One electron on the bare nuclei of C₂H₆NOP (SMILES CNC(=O)P)

The 11 nuclei of C₂H₆NOP are fixed by this idealized Z-matrix, in bohr and degrees:
C1
N2 C1 2.7
C3 N2 2.6 C1 122
O4 C3 2.3 N2 127 C1 −5
P5 C3 3.45 N2 116 C1 175
H6 C1 2.05 N2 108 C3 −85
H7 C1 2.05 N2 111 C3 35
H8 C1 2.05 N2 109 C3 155
H9 N2 1.9 C1 120 H6 80
H10 P5 2.65 C3 97 N2 125
H11 P5 2.65 C3 96 N2 −140
One nonrelativistic electron in ℝ³ has H = −½Δ − Σ Zᵢ/rᵢ in atomic units. We enclose the deepest levels of this ion, C₂H₆NOP⁴⁷⁺.

Bounds are rounded outwards (lower ones down, upper ones up). Percentages come from the printed numbers.

Near a nucleus Z, the other 10 attract by Φ + U₁ + U₂ + …, where the multipole Uₗ has the angular mean square (Mₗrˡ)²/(2l+1), so M₁ is the field. Its 1s level should be near e = −Z²/2 − Φ. Distances are shown rounded, but all sums use them unrounded.
O4: Φ = 6/5.44 + 7/4.39 + 6/2.3 + 15/4.94 + 1/6.09 + 1/4.96 + 1/7.29 + 1/5.98 + 1/5.30 + 1/5.06 ≈ 9.401, so e ≈ −41.401. The fields, 1.1 from C3, 0.61 from P5, 0.36 from N2, 0.20 from C1 and 6 more, combine to M₁ = 2.14; M₂ = 0.603 and M₃ = 0.220.
P5: Φ = 6/7.73 + 7/5.15 + 6/3.45 + 8/4.94 + 1/8.47 + 1/8.35 + 1/8.99 + 1/5.16 + 2×1/2.65 ≈ 6.792, so e ≈ −119.292. The fields, 0.50 from C3, 0.33 from O4, 0.26 from N2, 0.14 from H10 and 6 more, combine to M₁ = 1.17; M₂ = 0.197 and M₃ = 0.069.

Cutting space into disjoint balls and their exterior, with Neumann conditions, lowers every level. For a nucleus alone in a ball of radius d, the slopes of hydrogen's regular s and p solutions at Zd give floors, in units of Z²: P (d = 1) has its first two levels above −0.501×225 and −0.126×225; O (d = 0.7) has its first two levels above −0.503×64 and −0.181×64; N (d = 0.7) has no level under −0.508×49; C (d = 0.7) has no level under −0.522×36; H (d = 0.6) has no level under −2.557. In N2's ball the others attract by at most Σ Z/(distance − 0.7) ≈ 6/2 + 6/1.9 + 8/3.69 + 15/4.45 + 1/3.16 + 1/3.23 + 1/3.19 + 1/1.2 + 1/5.90 + 1/6.05, which rounds up to 13.9. The exterior's potential is harmonic, so it is lowest on some ball's surface. For each ball, here are that attraction, the floors under its first two levels, and the floor under the potential on its surface.
ball | others | first | second | surface
C1 | 11.7 | −30.5 | – | −20.3
N2 | 13.9 | −38.8 | – | −23.9
C3 | 17.2 | −36.0 | – | −25.8
O4 | 11.7 | −43.9 | −23.3 | −23.2
P5 | 9.0 | −121.8 | −37.4 | −24.0
H9 (the worst H) | 14.8 | −17.4 | – | −16.5
So at most 2 levels lie under ρ = −38.8, set by N2's first level, and the ground energy is at least −121.8, against −1152 for the united atom. The balls tried give no ρ a full hartree above the 1s levels of C and N, so those aren't enclosed.

With that count, Temple's lower bound lies about σ²/(−38.8 − e) under the energy of a trial function with variance σ². A plain 1s has σ² ≈ M₁²/Z² + 9M₂²/2Z⁴ + 45M₃²/Z⁶. The factor 1 + Σ Uₗ(1/(lZ²) + r/((l+1)Z)), over l ≤ L, cancels those multipoles and gains about 9M₁²/4Z⁴ + 15M₂²/2Z⁶ + 525M₃²/8Z⁸.
O4: σ² ≈ 2.14²/64 + 0.603²/910 + 0.220²/5825 ≈ 0.072, and with every remainder bounded it is at most 0.072, costing 0.072/2.60 = 0.028. Polarizing gains 0.0025 + 1.0×10⁻⁵ + 1.9×10⁻⁷, and leaves σ² ≤ 0.00064, 6.4×10⁻⁵, 5.1×10⁻⁵ for L = 1, 2, 3.
P5: σ² ≈ 1.17²/225 + 0.197²/11250 + 0.069²/253125 ≈ 0.0061, and with every remainder bounded it is at most 0.0061, costing 0.0061/80.5 = 7.6×10⁻⁵. Polarizing gains 6.1×10⁻⁵ + 2.6×10⁻⁸ + 1.2×10⁻¹⁰, and leaves σ² ≤ 3.9×10⁻⁶, 4.8×10⁻⁸, 2.7×10⁻⁸ for L = 1, 2, 3.

Lehmann's method treats the 2 functions together: if (H−λ)(H−ρ) is negative on the span of m of them, m levels lie between λ and ρ. Terms between sites are bounded by Cauchy–Schwarz. This and Ritz's upper bounds take 0.2 s of interval arithmetic. The table has each level's enclosure without polarization, its widths before rounding as L grows, and the best enclosure.
level | near | L=0 | widths at L=1, 2, 3 | best | width/Φ
1 | P5 | [−119.291632, −119.291555] | 5×10⁻⁸, 6×10⁻¹⁰, 3×10⁻¹⁰ | [−119.291616308, −119.291616307] | 1×10⁻⁸%
2 | O4 | [−41.429, −41.401] | 0.0002, 2×10⁻⁵, 2×10⁻⁵ | [−41.40375, −41.40372] | 0.0003%

To more digits O4's e is in [−41.4011976, −41.4011975], so level 2 lies between 0.00252 and 0.00256 below it. The balls' −121.8 was 2.1% too low.